Saturation field of competing exchange on the bilayer maple-leaf lattice, J = (1, 1, −1, 1)

Spins 1/2 sit on the infinite bilayer maple-leaf lattice. Its 2D cell has twelve sites (A1 to A12), and A10(0,−1) is A10 shifted by (0,−1) cells. Each cell's 36 bonds form four symmetry classes:
class 1, J₁ = 1: A1–A2, A1–A4, A2–A4, A3–A5, A3–A10, A5–A10, A6–A9, A6–A12, A7–A8, A7–A11, A8–A11, A9–A12 (in a layer, making triangles)
class 2, J₂ = 1: A1–A10(0,−1), A2–A5(1,0), A3–A4, A6–A11, A7–A9(−1,0), A8–A12(0,1) (in a layer, making dimers)
class 3, J₃ = −1: A1–A3(0,−1), A1–A5(1,0), A2–A3, A2–A10(1,0), A4–A5, A4–A10(0,−1), A6–A7, A6–A8(0,−1), A7–A12(−1,0), A8–A9(−1,0), A9–A11, A11–A12(0,1) (in a layer, making hexagons)
class 4, J₄ = 1: A1–A12, A2–A9, A3–A11, A4–A6, A5–A7, A8–A10 (rungs, making dimers)
H = Σ J Sᵢ·Sⱼ − h Σ Sᶻᵢ counts each bond once, with ħ = 1. Bound h*, the least h at which the fully polarized state is a ground state.

Bounds are rounded outwards (lower ones down, upper ones up). Gaps come from the printed bounds.

Let p₁, p₂, p₃, p₄ average the singlet projector Π = 1/4 − S·S by class, and n average ν = 1/2 − Sᶻ. A cell's energy exceeds the polarized state's by −12p₁ − 6p₂ + 12p₃ − 6p₄ + 12hn. Since 0 ≤ Πᵢⱼ ≤ νᵢ + νⱼ, and the antiferromagnetic couplings sum to 4 at A1, h* ≤ 4.

Give a magnon, or one flipped spin, the amplitudes u = −2, 5, 4, −4, −5, 4, 5, −2, −5, 2, −4, 2 on A1, A2, A3, A4, A5, A6, A7, A8, A9, A10, A11, A12, changing sign with each step along the second axis. A bond's Π is then (Δu)²/2, and by class Σ(Δu)² is 4 × 2² + 4 × 7² + 4 × 9² = 536, 2 × 8² + 2 × 10² = 328, 4 × 1² + 4 × 2² + 4 × 3² = 56 and 2 × 4² + 2 × 8² + 2 × 10² = 360. So h* ≥ (536 + 328 − 56 + 360)/(2 × 180) = 146/45 > 3.244.

This optimized state lies below the polarized one for h under its entry, by interval arithmetic.
state | h* ≥
one magnon, with Bloch phases (120°, 120°) per cell | 3.322
A search for compact bound states of two, three or four magnons found none that beats one magnon.

Spread the coefficients of −12p₁ − 6p₂ + 12p₃ − 6p₄ + 12hn over a cluster to make an operator W, perhaps with added terms whose weights cancel over equivalent places. If W ≥ 0, then summing its symmetry copies shows that no state lies below the polarized one, so h* ≤ h. Here is one of 12 clusters tried with tuned weights, the best trade-off of bound and simplicity in its size range:
I, A1 with five of its six neighbours: A1, A5(1,0), A2, A4, A10(0,−1), A12
The table has the best h at which a search by Newton's method certified each, to 0.001, with the number of free weights in brackets.
cluster | sites | equal weights | tuned weights | added pair terms | added three-site terms | gap relative to 3.322 | seconds
I | 6 | 4.790 | 3.323 (9) | 3.323 (21) | 3.323 (35) | 0.030% | 0.6

At h = 3.33, number the sites of I from 1 to 6 and share out these weights evenly:
Π, class 1, total −12: −2.93 over 1–3; −3.56 over 1–4; −5.51 over 3–4
Π, class 2, total −6: −2.59 over 1–5; −3.41 over 2–3
Π, class 3, total 12: 6.83 over 1–2; 5.17 over 4–5
Π, class 4, total −6: −6 over 1–6
ν, total 39.96: 12.96 over 1; 2.82 over 2; 9.34 over 3; 6.67 over 4; 2.14 over 5; 6.03 over 6
With 1 to 6 flipped spins, W's lowest levels are 0.011, 0.94, 3.2, 7.0, 20, 40. Interval Cholesky factorization proves W ≥ 0.011 outside the polarized state, where it vanishes, so h* ≤ 3.33. The table's 3.323 comes from a separate certificate at that h, with the weights tuned to seven decimals.

The best upper bound is the table's entry for I with tuned weights, whose certificate isn't printed. So 3.322 ≤ h* ≤ 3.323. The two sides are only 0.001 apart.